An off-centre donor in a flat parabolic wire and a perpendicular magnetic field

The confinement has ω_x = 4, and B = 2 lies along z. In effective atomic units and without spin, H = ½(p + A)² + 8(x − 1)² − 1/r, with A = (0, 2x). Enclose E, the lowest level, in the 2D continuum.

Bounds, including intermediate ones, are rounded outwards (lower ones down, upper ones up). Gaps and percentages come from the printed numbers.

Expanded, H = H₀ − 1/r with H₀ = ½p² + 10x² − 16x + 2x p_y + 8. Its normal modes have Ω⁴ − 20Ω² = 0, or Ω = 0 and 4.472. So its spectrum starts at E₀ ≈ 2.236.

By the diamagnetic inequality, 0.425(p + A)² − 1/r ≥ −2/0.85. The rest of H is at least 0.7889, so E ≥ −1.5641. Giving 0.21p² to the attraction puts its level n = 1/2 at −2/0.42. Then H₀ − 0.21p² has Ω⁴ − 11.6Ω² = 0, or Ω = 0 and 3.406; and a classical minimum of −168/95, so it's at least −0.0655. Together, E ≥ −4.8275. From above, the trial function e^(−λr) with n, m = 1/2, 0 has ⟨H⟩ = 0.5λ² − 2λ + 8 + 7.5/λ², and λ = 2.7 gives E ≤ 7.2739.

To prove E ≥ ε, show that H − ε has no negative eigenvalue. For a share t of the kinetic energy, write H − ε = [t(p² + λ²)/2 − 1/r] + W. The bracket is diagonal in the Sturmians, which are Coulomb functions with the common exponent λ and ⟨1/r⟩ = 1. Its entries are tλn − 1, with n = radial nodes + |m| + ½, so only the first few are negative. If W ≥ 0, then W ≥ WP(PWP)⁻¹PW for any projector P (Aronszajn), and with P on a few Sturmians that leaves a finite matrix. For one function φ, with w = ⟨s, Wφ⟩ on each Sturmian s, the determinant changes sign, so that one negative eigenvalue is lifted, if ⟨φ, Wφ⟩ + Σw²/(tλn − 1) < 0. Sturmians left out of a table have w = 0.

Take t = 0.17, λ = 4.5 and ε = −0.2. Then H₀ − 0.085p² has Ω⁴ − 16.6Ω² = 0, or Ω = 0 and 4.0743; and a classical minimum of −136/315, so it's at least 1.6054. That is at least ε + tλ²/2 = 1.52125, so W ≥ 0. For the single Sturmian φ with n, m = 1/2, 0,
  Wφ = [1.8675/r − 1.925 + 10x² − 16x + 2x p_y]φ.
The table has each operator's element between s and φ at λ = 1. By scaling, w is their sum with the weights −1.925/4.5 ≈ −0.42778, 10/4.5³ ≈ 0.10974, −16/4.5² ≈ −0.79012 and 2/4.5 ≈ 0.44444, plus 1.8675 for s = φ.
s (n, m) | overlap | x² | x | x p_y | w | tλn − 1 | w²/(tλn − 1)
1/2, 0 | 1/2 | 3/8 | 0 | 0 | 1.695 | −0.6175 | −4.653
3/2, 0 | −1/2 | −9/8 | 0 | 0 | 0.09043 | 0.1475 | 0.05544
3/2, 1 | 0 | 0 | 3√2/8 | 0 | −0.4190 | 0.1475 | 1.190
3/2, −1 | 0 | 0 | 3√2/8 | 0 | −0.4190 | 0.1475 | 1.190
5/2, 0 | 0 | 9/8 | 0 | 0 | 0.1235 | 0.9125 | 0.017
5/2, 1 | 0 | 0 | −√6/8 | 0 | 0.2419 | 0.9125 | 0.06413
5/2, −1 | 0 | 0 | −√6/8 | 0 | 0.2419 | 0.9125 | 0.06413
5/2, 2 | 0 | 5√6/16 | 0 | √6/8 | 0.2201 | 0.9125 | 0.05309
5/2, −2 | 0 | 5√6/16 | 0 | −√6/8 | −0.05208 | 0.9125 | 0.0030
7/2, 0 | 0 | −3/8 | 0 | 0 | −0.04115 | 1.6775 | 0.0010
7/2, 2 | 0 | −√30/16 | 0 | 0 | −0.03757 | 1.6775 | 8.4e-4
7/2, −2 | 0 | −√30/16 | 0 | 0 | −0.03757 | 1.6775 | 8.4e-4
The last column and ⟨φ, Wφ⟩ = 1.695 add up to −0.32 < 0. That lifts the bracket's only negative entry, so E ≥ −0.2.

Now P takes all Sturmians with n ≤ N. The upper bound is Rayleigh–Ritz's in the same shells, with its own λ, and both are checked in interval arithmetic.
N | functions | λ | t | lower | upper | gap/binding | seconds, given λ
1/2 | 1 | 4.5 | 0.17 | −0.2 | 7.3 | 9.3 | 0.01
3/2 | 4 | 3.5 | 0.15 | 0.77 | 3.7 | 3.6 | 0.01
5/2 | 9 | 4 | 0.1 | 1.09 | 2.8 | 2.1 | 0.01
9/2 | 25 | 5 | 0.062 | 1.25 | 1.82 | 0.71 | 0.02
13/2 | 49 | 5 | 0.058 | 1.32 | 1.56 | 0.30 | 0.02
19/2 | 100 | 5 | 0.054 | 1.378 | 1.451 | 0.090 | 0.05
27/2 | 196 | 6 | 0.038 | 1.414 | 1.4306 | 0.021 | 0.09
39/2 | 400 | 6 | 0.038 | 1.4262 | 1.42774 | 0.0019 | 0.3
51/2 | 676 | 6 | 0.038 | 1.42743 | 1.42758 | 1.9e-4 | 1
With E₀ ≈ 2.236068, the binding energy obeys 0.80848 ≤ E₀ − E ≤ 0.80864, and relative gaps use its lower end. The earlier lower bounds fall short of the best upper one by 370% (diamagnetic inequality), 774% (shared kinetic energy) and 201% (one-function projection).

Perturbation theory from −2 adds 9.875 at first order, and −3975/1024 (|m| = 0), −21 (|m| = 1) and −2317/1024 (|m| = 2) at second order. Its total, −19.3, is below the best lower bound by 2560% of the binding energy.

Keeping only the lowest angular momenta, at N = 27/2 and the same λ, with t searched afresh:
max abs(m) | its weight in ψ at N = 51/2 (uncertified) | lower | upper
0 | 0.1429 | −0.4 | 7.2
1 | 0.2940 | 0.69 | 3.3
2 | 0.3055 | 1.05 | 2.27
3 | 0.1882 | 1.23 | 1.73
4 | 0.0571 | 1.30 | 1.513

The best Ritz function's moments (uncertified), with the first trial's in brackets, are ⟨1/r⟩ ≈ 1.05 (5.40), ⟨x²⟩ ≈ 0.987 (0.103), ⟨y²⟩ ≈ 0.752 (0.103), ⟨x⟩ ≈ 0.928 (0) and ⟨L_z⟩ ≈ −1.56 (0).

Varying B:
B | E₀ | binding at least | at most
0.7 | 2.030 | 0.79361 | 0.79406
1.4 | 2.119 | 0.80023 | 0.80100
2 | 2.236 | 0.80848 | 0.80864
2.8 | 2.441 | 0.8208 | 0.8242